Choosing among the T1 and T2′ conditions

Example 1: methylhydrazine with its N3–H9 bond stretched to 1.15 Å, in the valence orbitals of 6-31G

Methylhydrazine (CH₆N₂, SMILES CNN, with its heavy atoms numbered from the left), with its N3–H9 bond stretched from 1.02 to 1.15 Å. Its nuclei are fixed at these points, in Å:
C −0.016 0.241 −1.172
N2 0.136 −0.569 0.024
N3 −0.039 0.138 1.24
H4 0.779 0.989 −1.19
H5 −0.986 0.761 −1.229
H6 0.091 −0.402 −2.042
H7 −0.542 −1.328 0.022
H8 −0.836 0.782 1.198
H9 0.908 0.764 1.424
We keep 20 electrons in 18 localized RHF/6-31G valence orbitals, freeze 6 core electrons and leave out everything beyond the span of the intrinsic atomic orbitals (built on a minimal ANO-RCC basis). Filled in Hartree–Fock: 1 = σ(C–N2), 2 = σ(C–H4), 3 = σ(C–H5), 4 = σ(C–H6), 5 = sp(N2), 6 = σ(N2–N3), 7 = σ(N2–H7), 8 = sp(N3), 9 = σ(N3–H8), 10 = σ(N3–H9). Empty: 11 = σ*(C–N2), 12 = σ*(C–H4), 13 = σ*(C–H5), 14 = σ*(C–H6), 15 = σ*(N2–N3), 16 = σ*(N2–H7), 17 = σ*(N3–H8), 18 = σ*(N3–H9).

H is the Hamiltonian in these orbitals, defined by its integrals rounded to doubles, and E₀ is its lowest singlet energy, in this finite basis and not the continuum. Energies are in millihartree, measured from the Hartree–Fock energy, rounded to −150.11476 hartree. Hartree–Fock means the solution that our iterations reach, which need not be the lowest. Bounds are proved, rounding errors included, and other numbers are only computed. The bounds are rounded outwards, and the windows between them come from the printed numbers. A solve can stop short of its optimum, usually by under 0.1 millihartree, so two solves of the same program can differ slightly.

A lower bound L comes from a semidefinite program that writes H − L as a sum of squares, plus terms that vanish at this electron number and spin. The P, Q and G conditions supply the squares O†O in which O is a sum of terms a_p a_q (P), of terms a†_p a†_q (Q), or of terms a†_p a_q and a constant (G). The T2′ condition supplies (C + u)†(C + u) + (C + v)(C + v)†, whose three-body parts cancel. Here C is a sum of cubic terms a†_p a_q a_r, and u and v are sums of single annihilators. The T1 condition supplies C†C + CC† with C a sum of terms a_p a_q a_r. For a singlet, T1 and T2′ each split by the spin of C, into a doublet and a quartet part. The quartet part of T2′ has no u or v, so it is plain T2. The dual program minimizes the energy over one- and two-electron density matrices that give the vanishing terms a zero mean and no allowed square a negative one. No real state need have these relaxed density matrices. A square's mean is a quadratic form in its coefficients, so each condition says that this form's matrix has no negative eigenvalue. To write it, we normal-order the terms with respect to Hartree–Fock, and count distinct products of spin-orbital operators as orthonormal.

An upper bound comes from a trial state, for which we try two or more choices of orbitals and starting point, suggested by a rough solve with the whole T2′ doublet, and keep the most promising. Apart from the bound, we compute the state's second-order perturbation correction, from a random sample of its terms if there are too many to sum.

A selected-CI trial state of about 1 million determinants in localized orbitals gives E₀ ≤ −200.8, and second-order perturbation theory would lower its energy by 0.12. P, Q and G give E₀ ≥ −261.7, so the window between the bounds is 60.9 wide.

P, Q, G and the whole T2′ doublet give E₀ ≥ −202.4, a window of 1.6. All of T1 and the T2 quartet add less than 0.1 to that.

In full, the cubic conditions have 1938 rows (T1 doublet), 816 rows (T1 quartet), 5832 rows (T2′ doublet) and 2754 rows (T2 quartet), one for each independent cubic term. We now start again without them, and add only some at a time, chosen by where their three orbital indices lie. Each round tries several additions, and keeps the one that gains most per new row. We stop after nine rounds, or sooner if we have fewer than four additions to try, or if what is left to gain is under 3% of the rise from our first bound to the whole T2′ doublet's. The sets of orbitals are these.
set | what it holds | orbitals
occupied | the filled orbitals | 1–10
empty | the empty orbitals | 11–18
N3 | the orbitals that involve N3 | 6, 8–10, 15, 17, 18
correlated | the orbitals whose occupation changes most in the trial state | 6, 10, 11, 15, 18

Before trying a change, we find the lowest and the fifth-lowest eigenvalue of the enlarged matrix at the present relaxed density matrices, in thousandths. A negative eigenvalue is a violation, and any above −0.05 is shown as 0.

For each cubic condition we consider all its rows, those with a repeated index, and those with at least one, two or three indices in each set. A round's candidates are the ones that would add at least 20 rows and at least 25% to our cubic rows, with only one of each size for each condition. If there are more than nine, we make a quick estimate of the lowest eigenvalue with each, and try the six with the lowest ratio of that to √(new rows), and three others at random.

Round 1. We try 9 of the 54 candidates.
addition | new rows | lowest eigenvalue | fifth
(a) T1 doublet, at least one index in the empty set | 1608 | −11.2 | −9.6
(b) T1 doublet, all three indices in the N3 set | 112 | −6.5 | −4.5
(c) T1 doublet, at least one index in the correlated set | 1210 | −9.0 | −7.6
(d) T1 doublet, in full | 1938 | −11.9 | −11.1
(e) T2′ doublet, at least two indices in the occupied set | 3400 | −27.4 | −19.7
(f) T2′ doublet, at least two indices in the empty set | 2432 | −25.3 | −18.9
(g) T2′ doublet, at least one index in the empty set | 4832 | −34.2 | −26.3
(h) T2′ doublet, all three indices in the N3 set | 343 | −10.4 | −9.2
(i) T2′ doublet, a repeated index | 936 | −14.4 | −12.1
Gains (here and below, from the unrounded bounds), largest first: (g) 58.4, (e) 47.2, (f) 47.2, (d) 30.5, (a) 23.4, (i) 14.9, (c) 11.5, (h) 8.0, (b) 2.9.
We add (b), which gives E₀ ≥ −258.8, a window of 58.0.

Round 2, with 112 rows of T1 doublet. We try 9 of the 52 candidates.
addition | new rows | lowest eigenvalue | fifth
(a) T1 quartet, at least one index in the occupied set | 760 | −4.5 | −4.0
(b) T1 quartet, at least two indices in the N3 set | 266 | −2.2 | −1.3
(c) T2′ doublet, at least two indices in the occupied set | 3400 | −28.3 | −20.5
(d) T2′ doublet, at least one index in the occupied set | 5320 | −32.2 | −27.8
(e) T2′ doublet, at least two indices in the empty set | 2432 | −25.4 | −18.2
(f) T2′ doublet, at least one index in the empty set | 4832 | −34.9 | −26.6
(g) T2′ doublet, all three indices in the N3 set | 343 | −5.2 | −4.3
(h) T2′ doublet, a repeated index | 936 | −15.2 | −12.3
(i) T2′ doublet, in full | 5832 | −35.3 | −29.7
Gains, largest first: (i) 56.4, (d) 55.5, (f) 55.5, (e) 44.7, (c) 44.5, (h) 13.9, (a) 7.4, (g) 5.1, (b) 0.39.
We add (e), which gives E₀ ≥ −214.0, a window of 13.2.

Round 3, with 112 rows of T1 doublet and 2432 rows of T2′ doublet. We try 9 of the 25 candidates.
addition | new rows | lowest eigenvalue | fifth
(a) T1 doublet, at least one index in the empty set | 1516 | −1.5 | −1.1
(b) T2′ doublet, all three indices in the occupied set | 1000 | −2.7 | −2.0
(c) T2′ doublet, in full | 3400 | −6.2 | −5.0
(d) T2′ doublet, at least one index in the empty set | 2400 | −4.8 | −3.8
(e) T2′ doublet, at least two indices in the N3 set | 1168 | −4.0 | −2.9
(f) T2′ doublet, at least one index in the N3 set | 2644 | −4.9 | −4.1
(g) T2′ doublet, at least one index in the correlated set | 1928 | −4.7 | −3.7
(h) T2 quartet, at least two indices in the N3 set | 917 | −1.4 | −0.9
(i) T2 quartet, at least one index in the correlated set | 1740 | −1.4 | −1.0
Gains, largest first: (c) 11.6, (d) 10.8, (g) 6.7, (f) 6.5, (e) 4.9, (b) 3.0, (a) 1.5, (i) 0.69, (h) 0.46.
We add (d), which gives E₀ ≥ −203.3, a window of 2.5.

Example 2: methylhydrazine with its N2–N3 bond stretched to 2.40 Å, in the valence orbitals of 6-31G

The definitions and methods carry over from above, with every symbol now referring to this example.

Methylhydrazine (CH₆N₂, SMILES CNN, with its heavy atoms numbered from the left), with its N2–N3 bond stretched from 1.42 to 2.40 Å. Its nuclei are fixed at these points, in Å:
C 0.03 0.074 −1.463
N2 0.182 −0.736 −0.267
N3 −0.114 0.462 1.792
H4 0.825 0.822 −1.481
H5 −0.939 0.594 −1.52
H6 0.137 −0.569 −2.334
H7 −0.495 −1.495 −0.269
H8 −0.911 1.106 1.751
H9 0.724 1.015 1.955
We keep 20 electrons in 18 localized RHF/6-31G valence orbitals, freeze 6 core electrons and leave out everything beyond the span of the intrinsic atomic orbitals (built on a minimal ANO-RCC basis). Filled in Hartree–Fock: 1 = σ(C–N2), 2 = σ(C–H4), 3 = σ(C–H5), 4 = σ(C–H6), 5 = sp(N2), 6 = σ(N2–N3), 7 = σ(N2–H7), 8 = sp(N3), 9 = σ(N3–H8), 10 = σ(N3–H9). Empty: 11 = σ*(C–N2), 12 = σ*(C–H4), 13 = σ*(C–H5), 14 = σ*(C–H6), 15 = σ*(N2–N3), 16 = σ*(N2–H7), 17 = σ*(N3–H8), 18 = σ*(N3–H9).

Energies are in millihartree, measured from the Hartree–Fock energy, rounded to −149.96240 hartree.

A selected-CI trial state of about 1 million determinants in localized orbitals gives E₀ ≤ −265.5, and second-order perturbation theory would lower its energy by 0.14. P and G alone give E₀ ≥ −393.4, so the window between the bounds is 127.9 wide.

P, Q, G and the whole T2′ doublet give E₀ ≥ −267.4, a window of 1.9. All of T1 and the T2 quartet add less than 0.1 to that.

In full, the cubic conditions have 1938 rows (T1 doublet), 816 rows (T1 quartet), 5832 rows (T2′ doublet) and 2754 rows (T2 quartet), one for each independent cubic term. The sets of orbitals are these.
set | what it holds | orbitals
occupied | the filled orbitals | 1–10
empty | the empty orbitals | 11–18
C | the orbitals that involve C | 1–4, 11–14
correlated | the orbitals whose occupation changes most in the trial state | 6, 11, 15

We also try Q in every round until we add it.

Round 1. We try Q and 9 of the 40 candidates.
addition | new rows | lowest eigenvalue | fifth
(a) Q, in full | 324 | −274.3 | −42.9
(b) T1 doublet, all three indices in the occupied set | 330 | 0 | 0
(c) T1 doublet, at least one index in the correlated set | 818 | −264.9 | −75.1
(d) T1 doublet, a repeated index | 306 | −253.2 | −248.5
(e) T2′ doublet, at least one index in the C set | 4832 | −285.9 | −137.8
(f) T2′ doublet, all three indices in the correlated set | 27 | −72.7 | 0
(g) T2′ doublet, at least two indices in the correlated set | 432 | −183.1 | −103.6
(h) T2′ doublet, a repeated index | 936 | −293.9 | −267.0
(i) T2 quartet, at least two indices in the occupied set | 1610 | −159.0 | −80.1
(j) T2 quartet, at least two indices in the correlated set | 189 | −132.7 | −58.2
Gains (here and below, from the unrounded bounds), largest first: (e) 95.0, (a) 66.3, (h) 63.4, (i) 51.3, (c) 51.1, (d) 32.4, (g) 29.1, (j) 14.2, (f) 3.6, (b) 0.00.
We add (a), which gives E₀ ≥ −327.1, a window of 61.6.

Round 2, with 324 rows of Q. We try 9 of the 40 candidates.
addition | new rows | lowest eigenvalue | fifth
(a) T1 doublet, all three indices in the C set | 168 | −9.5 | −8.6
(b) T1 doublet, at least two indices in the correlated set | 143 | −8.1 | 0
(c) T1 doublet, at least one index in the correlated set | 818 | −15.4 | −7.1
(d) T1 doublet, a repeated index | 306 | −5.0 | −2.5
(e) T2′ doublet, all three indices in the C set | 512 | −22.1 | −15.8
(f) T2′ doublet, all three indices in the correlated set | 27 | 0 | 0
(g) T2′ doublet, at least one index in the correlated set | 2457 | −27.6 | −17.7
(h) T2 quartet, all three indices in the C set | 224 | −8.8 | −8.0
(i) T2 quartet, at least two indices in the C set | 1144 | −10.6 | −10.1
Gains, largest first: (g) 23.5, (e) 15.5, (i) 15.5, (a) 8.1, (c) 6.5, (h) 6.4, (d) 2.4, (b) 0.12, (f) 0.00.
We add (a), which gives E₀ ≥ −319.0, a window of 53.5.

Round 3, with 324 rows of Q and 168 rows of T1 doublet. We try 9 of the 41 candidates.
addition | new rows | lowest eigenvalue | fifth
(a) T1 doublet, at least one index in the occupied set | 1622 | −15.6 | −8.8
(b) T1 doublet, at least two indices in the correlated set | 136 | −7.5 | −2.1
(c) T1 doublet, at least one index in the correlated set | 762 | −14.8 | −7.2
(d) T1 quartet, at least one index in the occupied set | 760 | −6.4 | −5.2
(e) T1 quartet, in full | 816 | −6.5 | −5.3
(f) T2′ doublet, at least one index in the occupied set | 5320 | −32.8 | −24.4
(g) T2′ doublet, at least one index in the correlated set | 2457 | −28.9 | −17.4
(h) T2′ doublet, a repeated index | 936 | −12.5 | −8.3
(i) T2′ doublet, in full | 5832 | −34.8 | −27.6
Gains, largest first: (i) 51.6, (f) 50.5, (a) 21.1, (g) 20.3, (h) 11.7, (c) 10.4, (e) 7.4, (d) 7.1, (b) 1.3.
We add (c), which gives E₀ ≥ −308.7, a window of 43.2.

Round 4, with 324 rows of Q and 930 rows of T1 doublet. We try 9 of the 31 candidates.
addition | new rows | lowest eigenvalue | fifth
(a) T1 doublet, at least two indices in the empty set | 350 | −4.2 | −3.0
(b) T2′ doublet, at least two indices in the occupied set | 3400 | −17.5 | −14.1
(c) T2′ doublet, at least one index in the occupied set | 5320 | −21.6 | −19.3
(d) T2′ doublet, all three indices in the C set | 512 | −4.2 | −2.2
(e) T2′ doublet, at least two indices in the C set | 2432 | −9.2 | −7.8
(f) T2′ doublet, at least one index in the C set | 4832 | −19.3 | −16.3
(g) T2′ doublet, at least one index in the correlated set | 2457 | −14.2 | −9.6
(h) T2′ doublet, a repeated index | 936 | −8.4 | −6.3
(i) T2′ doublet, in full | 5832 | −24.5 | −21.6
Gains, largest first: (i) 41.2, (c) 40.1, (b) 25.2, (f) 22.0, (g) 13.3, (e) 11.6, (h) 8.1, (d) 3.2, (a) 2.3.
We add (h), which gives E₀ ≥ −300.6, a window of 35.1.

Round 5, with 324 rows of Q, 930 rows of T1 doublet and 936 rows of T2′ doublet. We try 9 of the 22 candidates.
addition | new rows | lowest eigenvalue | fifth
(a) T1 doublet, at least one index in the occupied set | 946 | −4.5 | −3.5
(b) T1 quartet, at least one index in the occupied set | 760 | −2.6 | −1.8
(c) T2′ doublet, at least two indices in the occupied set | 2880 | −13.6 | −10.4
(d) T2′ doublet, at least one index in the occupied set | 4560 | −15.8 | −13.8
(e) T2′ doublet, at least two indices in the C set | 2016 | −8.3 | −7.0
(f) T2′ doublet, at least one index in the C set | 4176 | −13.3 | −11.7
(g) T2′ doublet, at least one index in the correlated set | 2166 | −12.1 | −10.1
(h) T2′ doublet, in full | 4896 | −16.4 | −14.3
(i) T2 quartet, in full | 2754 | −4.5 | −3.8
Gains, largest first: (h) 33.1, (d) 32.9, (c) 24.0, (f) 22.7, (g) 21.4, (e) 15.1, (i) 8.5, (a) 7.4, (b) 1.3.
We add (g), which gives E₀ ≥ −279.2, a window of 13.7.

Round 6, with 324 rows of Q, 930 rows of T1 doublet and 3102 rows of T2′ doublet. We try 9 of the 13 candidates.
addition | new rows | lowest eigenvalue | fifth
(a) T2′ doublet, at least two indices in the occupied set | 1800 | −5.2 | −3.4
(b) T2′ doublet, at least one index in the occupied set | 2610 | −5.5 | −3.9
(c) T2′ doublet, at least one index in the empty set | 2226 | −5.4 | −3.7
(d) T2′ doublet, at least two indices in the C set | 1218 | −4.5 | −3.1
(e) T2′ doublet, at least one index in the C set | 2394 | −5.4 | −3.8
(f) T2′ doublet, in full | 2730 | −5.6 | −4.0
(g) T2 quartet, at least one index in the occupied set | 2530 | −1.0 | −0.7
(h) T2 quartet, at least one index in the C set | 2304 | −0.8 | −0.5
(i) T2 quartet, in full | 2754 | −1.0 | −0.7
Gains, largest first: (b) 11.8, (f) 11.8, (c) 11.6, (a) 9.3, (e) 8.7, (d) 7.3, (i) 0.70, (g) 0.64, (h) 0.30.
We add (d), which gives E₀ ≥ −271.9, a window of 6.4.

Round 7, with 324 rows of Q, 930 rows of T1 doublet and 4320 rows of T2′ doublet.
addition | new rows | lowest eigenvalue | fifth
(a) T2′ doublet, at least one index in the occupied set | 1452 | −3.4 | −2.1
(b) T2′ doublet, in full | 1512 | −3.4 | −2.1
(c) T2 quartet, at least two indices in the occupied set | 1610 | −0.7 | 0
(d) T2 quartet, at least one index in the occupied set | 2530 | −1.0 | −0.4
(e) T2 quartet, at least one index in the C set | 2304 | 0 | 0
(f) T2 quartet, in full | 2754 | −1.0 | −0.4
Gains, largest first: (a) 4.5, (b) 4.5, (d) 0.32, (f) 0.32, (c) 0.01, (e) 0.00.
We add (a), which gives E₀ ≥ −267.4, a window of 1.9.

Example 3: methylhydrazine with its C–N2 bond stretched to 1.65 Å, in the valence orbitals of 6-31G

The definitions and methods carry over from above, with every symbol now referring to this example.

Methylhydrazine (CH₆N₂, SMILES CNN, with its heavy atoms numbered from the left), with its C–N2 bond stretched from 1.45 to 1.65 Å. Its nuclei are fixed at these points, in Å:
C −0.025 0.316 −1.278
N2 0.147 −0.604 0.082
N3 −0.027 0.103 1.297
H4 0.77 1.064 −1.296
H5 −0.995 0.836 −1.335
H6 0.082 −0.327 −2.148
H7 −0.53 −1.363 0.079
H8 −0.825 0.747 1.256
H9 0.81 0.656 1.46
We keep 20 electrons in 18 localized RHF/6-31G valence orbitals, freeze 6 core electrons and leave out everything beyond the span of the intrinsic atomic orbitals (built on a minimal ANO-RCC basis). Filled in Hartree–Fock: 1 = σ(C–N2), 2 = σ(C–H4), 3 = σ(C–H5), 4 = σ(C–H6), 5 = sp(N2), 6 = σ(N2–N3), 7 = σ(N2–H7), 8 = sp(N3), 9 = σ(N3–H8), 10 = σ(N3–H9). Empty: 11 = σ*(C–N2), 12 = σ*(C–H4), 13 = σ*(C–H5), 14 = σ*(C–H6), 15 = σ*(N2–N3), 16 = σ*(N2–H7), 17 = σ*(N3–H8), 18 = σ*(N3–H9).

Energies are in millihartree, measured from the Hartree–Fock energy, rounded to −150.11330 hartree.

A selected-CI trial state of about 500,000 determinants in localized orbitals gives E₀ ≤ −201.9, and second-order perturbation theory would lower its energy by 0.19. P and G alone give E₀ ≥ −296.4, so the window between the bounds is 94.5 wide.

P, Q, G and the whole T2′ doublet give E₀ ≥ −203.6, a window of 1.7. All of T1 and the T2 quartet add less than 0.1 to that.

In full, the cubic conditions have 1938 rows (T1 doublet), 816 rows (T1 quartet), 5832 rows (T2′ doublet) and 2754 rows (T2 quartet), one for each independent cubic term. The sets of orbitals are these.
set | what it holds | orbitals
occupied | the filled orbitals | 1–10
empty | the empty orbitals | 11–18
N2 | the orbitals that involve N2 | 1, 5–7, 11, 15, 16
correlated | the orbitals whose occupation changes most in the trial state | 1, 6, 11, 15

We also try Q in every round until we add it.

Round 1. We try Q and 9 of the 54 candidates.
addition | new rows | lowest eigenvalue | fifth
(a) Q, in full | 324 | −67.4 | −15.8
(b) T1 doublet, all three indices in the N2 set | 112 | −38.7 | −13.7
(c) T1 doublet, at least one index in the N2 set | 1498 | −57.6 | −47.9
(d) T1 doublet, a repeated index | 306 | −56.7 | −49.5
(e) T1 quartet, at least two indices in the occupied set | 480 | −15.1 | −12.5
(f) T2′ doublet, at least two indices in the empty set | 2432 | −33.7 | −22.7
(g) T2′ doublet, all three indices in the N2 set | 343 | −64.7 | −26.9
(h) T2′ doublet, all three indices in the correlated set | 64 | −18.8 | −10.0
(i) T2′ doublet, a repeated index | 936 | −71.2 | −63.8
(j) T2 quartet, all three indices in the correlated set | 24 | −9.4 | −0.3
Gains (here and below, from the unrounded bounds), largest first: (f) 63.7, (i) 39.2, (c) 37.9, (a) 35.8, (g) 22.1, (d) 16.1, (b) 10.2, (e) 6.2, (h) 4.0, (j) 1.2.
We add (a), which gives E₀ ≥ −260.6, a window of 58.7.

Round 2, with 324 rows of Q. We try 9 of the 54 candidates.
addition | new rows | lowest eigenvalue | fifth
(a) T1 doublet, all three indices in the occupied set | 330 | 0 | 0
(b) T1 doublet, all three indices in the N2 set | 112 | −6.4 | −4.5
(c) T1 quartet, at least one index in the empty set | 696 | −4.4 | −4.0
(d) T2′ doublet, at least two indices in the empty set | 2432 | −27.1 | −19.3
(e) T2′ doublet, at least one index in the empty set | 4832 | −34.3 | −27.3
(f) T2′ doublet, all three indices in the N2 set | 343 | −11.0 | −9.4
(g) T2′ doublet, all three indices in the correlated set | 64 | −2.7 | −0.5
(h) T2′ doublet, a repeated index | 936 | −14.9 | −12.1
(i) T2 quartet, all three indices in the N2 set | 147 | −5.8 | −4.4
Gains, largest first: (e) 56.2, (d) 44.2, (h) 14.4, (f) 7.3, (c) 6.7, (i) 4.1, (b) 2.5, (g) 0.15, (a) 0.01.
We add (i), which gives E₀ ≥ −256.5, a window of 54.6.

Round 3, with 324 rows of Q and 147 rows of T2 quartet. We try 9 of the 50 candidates.
addition | new rows | lowest eigenvalue | fifth
(a) T1 doublet, at least two indices in the occupied set | 1130 | −6.3 | −5.4
(b) T1 doublet, at least one index in the empty set | 1608 | −11.8 | −9.5
(c) T2′ doublet, all three indices in the occupied set | 1000 | −6.6 | −5.1
(d) T2′ doublet, at least two indices in the occupied set | 3400 | −26.6 | −20.6
(e) T2′ doublet, at least one index in the occupied set | 5320 | −31.9 | −26.0
(f) T2′ doublet, at least two indices in the empty set | 2432 | −25.0 | −17.7
(g) T2′ doublet, at least one index in the empty set | 4832 | −33.1 | −26.5
(h) T2′ doublet, a repeated index | 936 | −14.9 | −11.5
(i) T2′ doublet, in full | 5832 | −33.6 | −27.6
Gains, largest first: (i) 52.9, (e) 52.1, (g) 52.1, (d) 40.7, (f) 40.4, (b) 20.3, (h) 12.4, (a) 6.4, (c) 1.3.
We add (f), which gives E₀ ≥ −216.2, a window of 14.3.

Round 4, with 324 rows of Q, 147 rows of T2 quartet and 2432 rows of T2′ doublet. We try 9 of the 26 candidates.
addition | new rows | lowest eigenvalue | fifth
(a) T1 doublet, at least one index in the correlated set | 1028 | −2.7 | −1.1
(b) T1 quartet, in full | 816 | −1.4 | −1.0
(c) T2′ doublet, all three indices in the occupied set | 1000 | −2.7 | −1.9
(d) T2′ doublet, in full | 3400 | −6.3 | −5.1
(e) T2′ doublet, at least one index in the empty set | 2400 | −4.6 | −3.8
(f) T2′ doublet, at least two indices in the N2 set | 1168 | −4.5 | −3.1
(g) T2′ doublet, at least one index in the N2 set | 2644 | −5.6 | −4.4
(h) T2′ doublet, at least one index in the correlated set | 1736 | −5.0 | −3.8
(i) T2 quartet, at least two indices in the occupied set | 1520 | −1.4 | −1.0
Gains, largest first: (d) 12.6, (e) 11.7, (g) 9.2, (h) 7.9, (f) 6.0, (c) 3.3, (a) 0.73, (b) 0.72, (i) 0.66.
We add (f), which gives E₀ ≥ −210.1, a window of 8.2.

Round 5, with 324 rows of Q, 147 rows of T2 quartet and 3600 rows of T2′ doublet. We try 9 of the 16 candidates.
addition | new rows | lowest eigenvalue | fifth
(a) T1 doublet, at least one index in the occupied set | 1770 | −1.2 | −0.8
(b) T1 doublet, at least one index in the N2 set | 1498 | −1.2 | −0.1
(c) T1 doublet, at least one index in the correlated set | 1028 | −1.1 | 0
(d) T1 doublet, in full | 1938 | −1.2 | −0.9
(e) T2′ doublet, in full | 2232 | −3.3 | −2.8
(f) T2′ doublet, at least one index in the empty set | 1584 | −2.6 | −2.1
(g) T2′ doublet, at least one index in the N2 set | 1476 | −2.3 | −1.7
(h) T2 quartet, at least two indices in the occupied set | 1520 | −0.8 | −0.3
(i) T2 quartet, at least two indices in the empty set | 1087 | −0.6 | −0.1
Gains, largest first: (e) 6.5, (f) 6.2, (g) 3.1, (d) 1.2, (a) 0.96, (b) 0.06, (c) 0.03, (h) 0.03, (i) 0.01.
We add (f), which gives E₀ ≥ −204.0, a window of 2.1.